The best order of 7 unequal ions in a linear harmonic trap

7 classical particles move on the x axis: 2 of kind A (charge q = 3, trap energy 1.5x²), 2 of kind B (charge q = 4, trap energy 2x²), 1 of kind C (charge q = 6, trap energy 3x²) and 2 of kind D (charge q = 9, trap energy 4.5x²). A pair at distance r adds qq′/r. Find the order in the ground state, and enclose its energy E₀.

Bounds, including the cost of other orders, are rounded outwards (lower ones down, upper ones up), and the closest rival's energy down and its slack up. Percentages come from the printed bounds.

Clusters first. Write each trap energy as kx²/2. The k total 38, so Lagrange's identity bounds the trap energy below by Σ_pairs kk′r²/76, and each pair can be minimized alone.
pair | number | energy | best r | minimum
AA | 1 | (9/76)r² + 9/r | 3.362 | 4.0155
AB | 4 | (3/19)r² + 12/r | 3.362 | 5.3540
AC | 2 | (9/38)r² + 18/r | 3.362 | 8.0310
AD | 4 | (27/76)r² + 27/r | 3.362 | 12.0465
BB | 1 | (4/19)r² + 16/r | 3.362 | 7.1387
BC | 2 | (6/19)r² + 24/r | 3.362 | 10.7080
BD | 4 | (9/19)r² + 36/r | 3.362 | 16.0620
CD | 2 | (27/38)r² + 54/r | 3.362 | 24.0930
DD | 1 | (81/76)r² + 81/r | 3.362 | 36.1395
So E₀ ≥ 266.80. The sum of a triple's three such pair energies has the minimum (certified as below) ABA 16.297 (×2), ACA 21.890 (×1), ADA 30.131 (×2), ABB 19.820 (×2), ACB 26.395 (×4), ADB 36.060 (×8), ADC 47.812 (×4), ADD 65.242 (×2), BCB 31.480 (×1), BDB 42.599 (×2), BDC 55.546 (×4), BDD 74.712 (×2), CDD 93.403 (×1). Each pair lies in 5 triples, and dividing the total by 5 gives E₀ ≥ 290.37. The 35 clusters of 4, divided by 10, give 310.19. The 21 clusters of 5, divided by 10, give 326.51.

In a fixed order each pair energy is convex in x′ − x, so it lies above its tangent at trial positions, a constant force qq′/r². The particles then decouple. With G the net force on one from the others, minimizing kx²/2 − Gx gives E ≥ E_trial − Σ (kx − G)²/(2k) for that whole order. Take ABCDDBA at −4.4, −3.16, −1.84, −0.26, 1.54, 3.08, 4.35. For each later particle, a row gives the distance, the pair energy and the force on that particle.
A₁ | 1.24, 9.677, 7.804 | 2.56, 7.031, 2.747 | 4.14, 6.522, 1.575 | 5.94, 4.545, 0.765 | 7.48, 1.604, 0.214 | 8.75, 1.029, 0.118
B₂ | 1.32, 18.182, 13.774 | 2.9, 12.414, 4.281 | 4.7, 7.66, 1.63 | 6.24, 2.564, 0.411 | 7.51, 1.598, 0.213
C₃ | 1.58, 34.177, 21.631 | 3.38, 15.976, 4.727 | 4.92, 4.878, 0.991 | 6.19, 2.908, 0.47
D₄ | 1.8, 45, 25 | 3.34, 10.778, 3.227 | 4.61, 5.857, 1.27
D₅ | 1.54, 23.377, 15.18 | 2.81, 9.609, 3.419
B₆ | 1.27, 9.449, 7.44
particle | G | kx | slack
A₁ | −13.223 | −13.2 | 8.8×10⁻⁵
B₂ | −12.505 | −12.64 | 0.0023
C₃ | −11.298 | −11.04 | 0.0055
D₄ | −2.01 | −2.34 | 0.0061
D₅ | 13.523 | 13.86 | 0.0063
B₆ | 12.583 | 12.32 | 0.0086
A₇ | 12.93 | 13.05 | 0.0024
The rows' pair energies sum to 30.408 + 42.418 + 57.939 + 61.635 + 32.986 + 9.449, and the trap adds 117.501. The minimum for ABCDDBA is therefore in [352.304, 352.336].

trial for ABCDDBA | lower | upper | gap/E₀
equal spacing 1.5 from −4.6, matched to the equilibrium | 325 | 357 | 9.1%
equilibrium rounded to 0.1 | 348.7 | 352.7 | 1.1%
equilibrium rounded to 0.01 | 352.304 | 352.336 | 0.0091%
equilibrium rounded to 0.001 | 352.33316 | 352.33337 | 6.0×10⁻⁵%
Measured from the final upper bound, the cluster bounds leave 24%, 18%, 12% and 7.3%.

The closest rival, AACDDBB, taken at −4.42, −3.3, −2.07, −0.47, 1.32, 2.83, 4.14, has the unbalanced forces −0.116, 0.005, 0.163, 0.146, −0.132, −0.002, −0.013, so it can't go below its energy less its slack, 352.739 − 0.007 = 352.732. Certifying all 318 orders (up to reflection) at their equilibria, in interval arithmetic, took 0.6 s. The table has the lowest 14 and the highest two.
rank | order | spacings | E, at least
1 | ABCDDBA | 1.24, 1.32, 1.59, 1.79, 1.55, 1.26 | 352.33335
2 | AACDDBB | 1.13, 1.23, 1.60, 1.79, 1.51, 1.31 | 352.738
3 | ABDCDBA | 1.26, 1.54, 1.56, 1.56, 1.54, 1.26 | 352.791
4 | ABBDDCA | 1.23, 1.14, 1.42, 1.78, 1.69, 1.46 | 352.802
5 | ABCDDAB | 1.24, 1.32, 1.58, 1.79, 1.42, 1.20 | 352.885
6 | ABDDCAB | 1.26, 1.55, 1.79, 1.58, 1.20, 1.17 | 352.947
7 | ABDDBCA | 1.26, 1.55, 1.79, 1.40, 1.27, 1.44 | 353.020
8 | AADDCBB | 1.15, 1.46, 1.80, 1.57, 1.28, 1.29 | 353.055
9 | AABDDCB | 1.11, 1.06, 1.43, 1.78, 1.66, 1.51 | 353.055
10 | ABADDCB | 1.23, 1.04, 1.32, 1.78, 1.66, 1.51 | 353.295
11 | AADCDBB | 1.14, 1.45, 1.57, 1.56, 1.50, 1.31 | 353.33
12 | ABDCDAB | 1.26, 1.54, 1.56, 1.56, 1.41, 1.19 | 353.35
13 | ABDBDCA | 1.26, 1.53, 1.38, 1.37, 1.68, 1.46 | 353.45
14 | ACDDBAB | 1.46, 1.69, 1.78, 1.41, 1.03, 1.16 | 353.46
317 | DBBAACD | 1.46, 0.99, 0.86, 0.78, 1.03, 1.67 | 367.38
318 | DBAABCD | 1.45, 0.89, 0.78, 0.86, 1.13, 1.67 | 367.40
The first equilibrium's energy is at most 352.33336. So 352.33335 ≤ E₀ ≤ 352.33336, and the ground state is ABCDDBA. Any inequivalent order costs at least 0.40 more, about 0.11% of E₀.